Six strictly correlated electrons in a row of four model atoms

On a continuous line, the density ρ is a sum of normalized peaks, with weights 2.25 for exp(−2|x|), 2 for exp(−|x − 3|), 0.75 for exp(−|x − 8|) and 1 for exp(−|x − 11|). Pairs at distance d repel with w = 1/d. V is the least mean repulsion of any plan, a joint distribution of the six positions with density ρ.

Bounds on the repulsion are rounded outwards (lower ones down, upper ones up). Gaps come from the printed numbers.

Let N(x) be the mean number to the left of x. For falling, convex w, Seidl's plan is optimal (Colombo, De Pascale and Di Marino): draw t uniformly from (0, 1), and put the electrons where N(x) = t, t + 1, t + 2, t + 3, t + 4 and t + 5. It keeps the count in every interval as steady as whole numbers allow. Here the electrons' territories meet at x = −0.08, 0.60, 2.72, 4.35 and 9.37.

To bound its energy, cut t into K equal slices. Since w is convex, a pair's mean repulsion in a slice is at least w at its mean distance (Jensen), and at most the chord of w there, drawn across all distances that the positions' ranges allow (w at the least, if they are unbounded). For K = 5, with the chords from unrounded positions:
t | ranges of the positions | mean positions | repulsion ≥ | ≤
0 to 0.2 | −∞ to −0.92, −0.08 to 0.01, 0.60 to 0.93, 2.72 to 2.95, 4.35 to 5.49, 9.37 to 10.26 | −1.47, −0.03, 0.75, 2.84, 4.84, 9.84 | 5.23 | 6.22
0.2 to 0.4 | −0.92 to −0.55, 0.01 to 0.11, 0.93 to 1.45, 2.95 to 3.16, 5.49 to 7.12, 10.26 to 10.83 | −0.714, 0.058, 1.172, 3.053, 6.379, 10.570 | 5.30 | 5.61
0.4 to 0.6 | −0.55 to −0.34, 0.11 to 0.23, 1.45 to 2.00, 3.16 to 3.43, 7.12 to 7.89, 10.83 to 11.26 | −0.442, 0.166, 1.735, 3.288, 7.549, 11.041 | 5.34 | 5.58
0.6 to 0.8 | −0.34 to −0.20, 0.23 to 0.38, 2.00 to 2.42, 3.43 to 3.79, 7.89 to 8.47, 11.26 to 11.95 | −0.267, 0.302, 2.222, 3.596, 8.159, 11.567 | 5.30 | 5.53
0.8 to 1 | −0.20 to −0.08, 0.38 to 0.60, 2.42 to 2.72, 3.79 to 4.35, 8.47 to 9.37, 11.95 to ∞ | −0.14, 0.48, 2.57, 4.04, 8.89, 12.95 | 4.86 | 5.26

Averaging over the slices, with the last upper bound standing for V in gap/V:
K | V ≥ | V ≤ | gap/V | time
1 | 4.89 | no bound | – | 0.02 s
2 | 5.09 | 7.92 | 54% | 0.03 s
5 | 5.206 | 5.640 | 8.3% | 0.05 s
20 | 5.241 | 5.280 | 0.74% | 0.2 s
100 | 5.2454 | 5.2487 | 0.063% | 1 s
500 | 5.24580 | 5.24617 | 0.0071% | 5 s

The dual certificate is the Kantorovich potential u, whose slope at x is the leftward force from the other electrons when one is at x. With u(−∞) = 0, uncertified and from unrounded positions:
x | ρ | N(x) | the others | u′ | u
−2 | 0.048 | 0.027 | −0.1, 0.6, 2.8, 4.5, 9.5 | 0.49 | 1.36
−1 | 0.32 | 0.171 | 0.0, 0.9, 2.9, 5.3, 10.2 | 1.39 | 2.19
0 | 2.3 | 1.175 | −1.0, 0.9, 2.9, 5.3, 10.2 | 0.44 | 4.61
1 | 0.44 | 2.233 | −0.8, 0.0, 3.0, 5.8, 10.4 | −1.04 | 2.78
2 | 0.41 | 2.598 | −0.3, 0.2, 3.4, 7.9, 11.3 | 0.03 | 2.36
3 | 1.0 | 3.250 | −0.8, 0.0, 1.0, 6.0, 10.4 | −0.31 | 2.42
4 | 0.38 | 3.889 | −0.1, 0.5, 2.6, 8.8, 12.5 | −0.56 | 1.87
5 | 0.16 | 4.135 | −1.1, 0.0, 0.8, 2.9, 10.0 | −0.31 | 1.44
6 | 0.10 | 4.254 | −0.8, 0.0, 1.0, 3.0, 10.4 | −0.15 | 1.22
7 | 0.17 | 4.379 | −0.6, 0.1, 1.4, 3.1, 10.8 | −0.07 | 1.11
8 | 0.41 | 4.643 | −0.3, 0.3, 2.1, 3.5, 11.4 | −0.02 | 1.07
9 | 0.21 | 4.927 | −0.1, 0.5, 2.6, 4.1, 13.0 | −0.03 | 1.05
10 | 0.24 | 5.132 | −1.1, 0.0, 0.8, 2.9, 5.0 | −0.09 | 0.98
11 | 0.52 | 5.481 | −0.5, 0.2, 1.7, 3.3, 7.5 | −0.13 | 0.87
12 | 0.19 | 5.809 | −0.2, 0.4, 2.4, 3.8, 8.5 | −0.12 | 0.75
13 | 0.070 | 5.930 | −0.1, 0.5, 2.6, 4.1, 9.0 | −0.10 | 0.64
14 | 0.026 | 5.974 | −0.1, 0.6, 2.7, 4.3, 9.2 | −0.07 | 0.55

Moving the peaks, with their shapes fixed (K = 200):
centres | V ≥ | V ≤
0, 1.5, 4, 5.5 | 8.2148 | 8.2163
0, 2.25, 6, 8.25 | 6.3176 | 6.3191
0, 4.5, 12, 16.5 | 4.15364 | 4.15465
0, 6, 16, 22 | 3.63604 | 3.63698